Weighted clusters for the SU(4) Heisenberg model on a bond-depleted body-centred cubic lattice, J = (0.5, 1, 1, 0.5)

SU(4) spins, each with four colours, sit on an infinite body-centred cubic lattice with 1/8 of its bonds removed. Its 3D cell has four sites (A1 to A4), and A4(1,0,0) is A4 shifted by (1,0,0) cells. Each cell's 14 bonds form four symmetry classes:
class 1, J₁ = 0.5: A1–A4(1,0,0), A2–A3(0,1,1) (making dimers)
class 2, J₂ = 1: A1–A2, A1–A2(0,−1,0), A3–A4, A3–A4(0,−1,0) (making chains)
class 3, J₃ = 1: A1–A1(1,0,0), A2–A2(1,0,0), A3–A3(1,0,0), A4–A4(1,0,0) (making chains)
class 4, J₄ = 0.5: A1–A3, A1–A3(1,0,1), A2–A4, A2–A4(1,0,1) (making chains)
H = Σ J Pᵢⱼ counts each bond once. Pᵢⱼ swaps two sites' colours. Bound the ground-state energy per site, e.

Bounds are rounded outwards (lower ones down, upper ones up). Unless stated otherwise, gaps and percentages come from the printed numbers.

Let p₁, p₂, p₃, p₄ be the means of ⟨P⟩ over each class. Then e = 0.25 p₁ + p₂ + p₃ + 0.5 p₄. The contents of Young diagrams with at most four rows show p₁ + 2p₂ + 2p₃ ≥ −3 on a five-arm star (A1, A2, A1(1,0,0), A1(−1,0,0), A2(0,−1,0), A4(1,0,0)) and 2p₂ + 2p₃ + 2p₄ ≥ −3 on a six-arm star (A1, A2, A3, A1(1,0,0), A1(−1,0,0), A2(0,−1,0), A3(1,0,1)). Multiplying by 0.25 and 0.25 and summing gives e ≥ −1.5000.

Any state bounds e from above. These repeat a unit along the given cell vectors, perhaps with commuting or disjoint gates on top, so that interval arithmetic can evaluate them on the infinite lattice.
optimized unit | repeated by | e ≤
eight unentangled spins | (1,1,0) (1,−1,0) (0,0,1) | 10⁻⁶
two 8-site clusters | (2,0,0) (0,1,1) (0,1,−1) | −0.6277
two 8-site clusters joined by eight 2-site gates | (2,0,0) (0,1,1) (0,1,−1) | −0.6962

For Anderson's cluster bound, spread one cell's total couplings, 1 for p₁, 4 for p₂, 4 for p₃ and 2 for p₄, over the matching terms in a cluster, to make an operator W. Averaged over its symmetry copies, ⟨W⟩ = 4e in the ground state, so e ≥ λ/4 for its lowest eigenvalue λ. The weights can be tuned, and other terms added with weights that cancel over equivalent places, since neither changes that average. These are four of 28 clusters tried with tuned weights, each the best trade-off of bound and simplicity in its size range, except III, picked as a weaker contrast:
I, a square with two of its 19 neighbours: A1, A2, A2(1,0,0), A1(1,0,0), A4(1,0,0), A1(0,1,0)
II, a class-2 bond with six of its twelve neighbours: A1, A2, A1(−1,0,0), A4, A4(1,0,0), A2(1,0,0), A1(1,0,0), A1(0,1,0)
III, a square with four of its 18 neighbours: A1, A1(−1,0,0), A4, A4(1,0,0), A2, A3, A2(0,0,−1), A3(0,0,1)
IV, a class-2 bond with eight of its twelve neighbours: A1, A2, A1(−1,0,0), A4, A4(1,0,0), A2(1,0,0), A1(1,0,0), A2(−1,0,0), A3, A1(0,1,0)

The table has certified lower bounds on e, with the number of free weights in brackets. The gap is from a row's best bound to the best trial state's energy, relative to 1.3837, that state's depth below the infinite-temperature energy 0.6875.
cluster | sites | bonds by class | equal weights | tuned weights | added pair terms | added three-site terms | gap | seconds
I | 6 | 1+3+2+1 | −1.8887 | −1.7895 (3) | −1.7458 (4) | −1.7458 (5) | 76% | 0.2
II | 8 | 2+3+4+2 | −1.7480 | −1.6154 (7) | −1.5752 (10) | −1.5596 (18) | 62% | 0.7
III | 8 | 2+2+2+4 | −2.1541 | −1.9658 (1) | −1.9609 (2) | none free | 91% | 0.4
IV | 10 | 2+5+5+3 | −1.5281 | −1.3937 (11) | −1.3533 (21) | not run | 47% | 6
On IV, tuned weights close 16% of the gap from −1.5281 and added pair terms 4.9%. The 6 sites of I beat the 8 of III by 0.2151.

Number the sites of IV from 1 to 10. Each row's terms share its weight evenly.
for | terms | equal weight | mean in a ground state of that W | tuned weight
p₁ | 1–5 | 0.5 | −0.165 | 0.66
p₁ | 3–4 | 0.5 | −0.388 | 0.34
p₂ | 1–2 | 0.8 | 0.039 | 2.1
p₂ | 2–10 | 0.8 | −0.802 | 0.85
p₂ | 3–8 | 0.8 | −0.642 | 0.34
p₂ | 4–9 | 0.8 | −0.659 | 0.37
p₂ | 6–7 | 0.8 | −0.753 | 0.34
p₃ | 1–3 | 0.8 | −0.618 | 0.82
p₃ | 1–7 | 0.8 | −0.815 | 0.72
p₃ | 2–6 | 0.8 | −0.406 | 1.08
p₃ | 2–8 | 0.8 | −0.642 | 0.9
p₃ | 4–5 | 0.8 | −0.544 | 0.48
p₄ | 1–9 | 2/3 | −0.618 | 0.56
p₄ | 2–4 | 2/3 | −0.346 | 1.12
p₄ | 5–6 | 2/3 | −0.781 | 0.32
Equal weights let p₂ be −0.802 on 2–10 but 0.039 on the equivalent 1–2. Tuning gives these two terms the weights 0.85 and 2.1, and both means become −0.518 in a mixture of the tuned W's lowest states. For the Young diagrams [3,3,2,2], [4,2,2,2], [4,3,2,1], [3,3,3,1], [5,2,2,1], W's lowest levels are −5.5760, −5.5755, −5.3834, −5.2915, −5.1799, and no other sector goes below the least of them. With these rounded weights, interval Cholesky factorization proves W ≥ −5.5761, so e ≥ −1.3941. The table's −1.3937 comes from a separate certificate, with the weights tuned to seven decimals.

That optimum still tells apart operators that the lattice makes equivalent. Added terms equalize the sets (a), (b) and (c) in turn, each the best of up to four tried, using seven of the ten further free weights.
set | added terms | mean just before its turn | weight
(a) | P on 2–5 | 0.382 | 0.264
(a) | P on 3–9 | −0.227 | −0.126
(a) | P on 4–8 | 0.011 | −0.138
(b) | P on 1–8 | −0.111 | −0.143
(b) | P on 2–7 | 0.159 | 0.28
(b) | P on 8–10 | −0.439 | −0.137
(c) | P on 1–6 | 0.214 | 0.043
(c) | P on 2–3 | 0.069 | 0.129
(c) | P on 5–9 | −0.489 | −0.077
(c) | P on 6–10 | −0.308 | −0.095
The 15 earlier weights are now 0.574, 0.426, 1.904, 1.054, 0.34, 0.433, 0.269, 0.805, 0.428, 1.007, 1.347, 0.413, 0.585, 1.179, 0.236. With this rounding, W ≥ −5.4327, so e ≥ −1.3582, a gain of 0.0359. With unrounded weights, the three steps bring 29%, 39% and 32% of the gain. The table's −1.3533 comes from a separate certificate, with all 21 free weights tuned to seven decimals.

The best lower bound is the table's entry for IV with added pair terms, whose certificate isn't printed. So −1.3533 ≤ e ≤ −0.6962, which is 0.6962 to 1.3533 below the unentangled state's 0.
uncertified mean | optimum of cluster IV | best trial state | difference × coefficient in e
p₁ | −0.2895 | 0.2436 | 0.1333
p₂ | −0.4818 | −0.5372 | −0.0554
p₃ | −0.6204 | −0.2728 | 0.3476
p₄ | −0.3573 | 0.1057 | 0.2315
The last column adds up to 0.6570, which differs from cluster IV's gap of 0.6571 owing to rounding.

Retuning cluster II, without added terms, at other values of J₄ gives these bounds, beside its uncertified means:
J₄ | e ≥ | p₁ | p₂ | p₃ | p₄
−0.1 | −1.5355 | −0.46 | −0.68 | −0.69 | 0.46
0.1 | −1.5131 | −0.31 | −0.63 | −0.79 | −0.12
0.3 | −1.5514 | −0.29 | −0.66 | −0.74 | −0.25
0.7 | −1.7207 | −0.18 | −0.53 | −0.70 | −0.64
0.9 | −1.8751 | 0.04 | −0.57 | −0.54 | −0.87
1.3 | −2.2431 | 0.22 | −0.55 | −0.51 | −0.95